A Delsarte–Yudin test of an extended cyclic code of length 22 and dimension 9 over GF(2) as a ground state of 1/r on S²¹

N = 512 classical particles lie on the unit sphere in ℝ²², and r is the chord between two. The energy E sums 1/r over all 130816 pairs, and E₀ is its minimum. The candidate is the sequences of length 21 over GF(2) that obey the linear recurrence with characteristic polynomial z⁹ + z⁸ + z⁷ + z⁶ + z⁴ + z³ + z² + 1, each followed by its sum, with each symbol replaced by ±1 and the whole vector normalized.

Bounds are rounded outwards (lower ones down, upper ones up). Unlike other decimals, differences from a bound (also as percentages) use its printed value.

Words that differ in w places have the inner product 1 − (1/11)w. The code is linear, and listing it gives each word's partners as 21 at w = 6, 66 at w = 8, 168 at w = 10, 168 at w = 12, 66 at w = 14, 21 at w = 16, 1 at w = 22.

With t = x·y = 1 − r²/2, a pair has f(t) = 1/(2 − 2t)^(1/2). The zonal polynomials of S²¹ are P₁ = t, P₂ = (22t² − 1)/21, P₃ = (8t³ − t)/7, P₄ = (208t⁴ − 48t² + 1)/161, P₅ = (728t⁵ − 260t³ + 15t)/483, P₆ = (1456t⁶ − 728t⁴ + 78t² − 1)/805, … Decimals are calculated from unrounded values, and then rounded.
t | partners n | f | P₂ | P₃ | P₄ | P₅
−1 | 1 | 0.5 | 1 | −1 | 1 | −1
−5/11 | 21 | 0.586302 | 13/77 | −395/9317 | −559/2357201 | 0.0071917
−3/11 | 66 | 0.6267832 | 1/33 | 21/1331 | −2969/336743 | 651/3704173
−1/11 | 168 | 0.6770032 | −3/77 | 113/9317 | 9041/2357201 | −0.0024282
1/11 | 168 | 0.7416198 | −3/77 | −113/9317 | 9041/2357201 | 0.0024282
3/11 | 66 | 0.8291562 | 1/33 | −21/1331 | −2969/336743 | −651/3704173
5/11 | 21 | 0.9574271 | 13/77 | 395/9317 | −559/2357201 | −0.0071917
So E/N = ½ Σ n f = 183.6695. The candidate's structure factors S_k = 1 + Σ n P_k are S₁ = 0, S₂ = 0, S₃ = 0, S₄ = 712192/336743, S₅ = 0, S₆ = 1.8937, so it's a 3-design. Any configuration's S_k are sums of squares, and for h = Σ c_k P_k,
2E/N = 512c₀ − h(1) + Σ n (f − h) + Σ_(k≥1) c_k S_k.
A bound needs h ≤ f and c₁, c₂, … ≥ 0.

In an ideal 5-design, the 511 partners would have Σt = −1, Σt² = 245/11, Σt³ = −1, Σt⁴ = 21/11, Σt⁵ = −1. Gauss quadrature puts them at the roots of 1896t³ + 1848t² − 83t − 77, that is at −0.9769, −0.2028, 0.205, with weights 1.13, 256.1, 253.78. Let h touch f nearby. The divided differences of f at −29/30, −29/30, −1/5, −1/5, 6/29, 6/29 are
order 0: 0.5042195, 0.5042195, 0.6454972, 0.6454972, 0.7939992, 0.7939992
order 1: 0.1281914, 0.1842753, 0.2689572, 0.3649626, 0.5005647
order 2: 0.07315294, 0.1104546, 0.2359454, 0.3332596
order 3: 0.04865435, 0.1069315, 0.2391618
order 4: 0.04965827, 0.1126743
order 5: 0.05369628
Newton's products expand as
t + 29/30 = 29/30 + P₁
(t + 29/30)² = 9701/9900 + (29/15) P₁ + (21/22) P₂
(t + 29/30)²(t + 1/5) = 14051/49500 + (2603/1800) P₁ + (112/55) P₂ + (7/8) P₃
(t + 29/30)²(t + 1/5)² = 121279/990000 + (1337/1800) P₁ + (162043/85800) P₂ + (49/24) P₃ + (161/208) P₄
(t + 29/30)²(t + 1/5)²(t − 6/29) = 241651/28710000 + 0.1262103 P₁ + (344519/622050) P₂ + (296369/208800) P₃ + (29785/18096) P₄ + (69/104) P₅
So h = 0.7201666 + 0.3836421 P₁ + 0.2924304 P₂ + 0.2201743 P₃ + 0.1268185 P₄ + 0.03562542 P₅. The slack f − h = (t + 29/30)²(t + 1/5)²(t − 6/29)² f⁽⁶⁾(ξ)/720 is nonnegative, like every derivative of f. Hence E₀/N ≥ (512c₀ − h(1))/2 ≈ (512 × 0.7201666 − 1.778857)/2, and
183.473 ≤ E₀/N ≤ 183.670.

These bounds differ by 0.197, which is 47% of the 0.415 saved over random positions. Of the slack, under 0.1% comes from t = −1, 1.4% from t = −5/11, 0.4% from t = −3/11, 1.6% from t = −1/11, 2.9% from t = 1/11, 1.6% from t = 3/11, 23.8% from t = 5/11 and 68.3% from S₄.

Lower degrees give 180.4 (degree 1, contacts at −0.002), 182.1 (degree 2, contacts at −1, 0.042), 183.42 (degree 3, contacts at −0.231, 0.188) and 183.47 (degree 4, contacts at −1, −0.204, 0.205).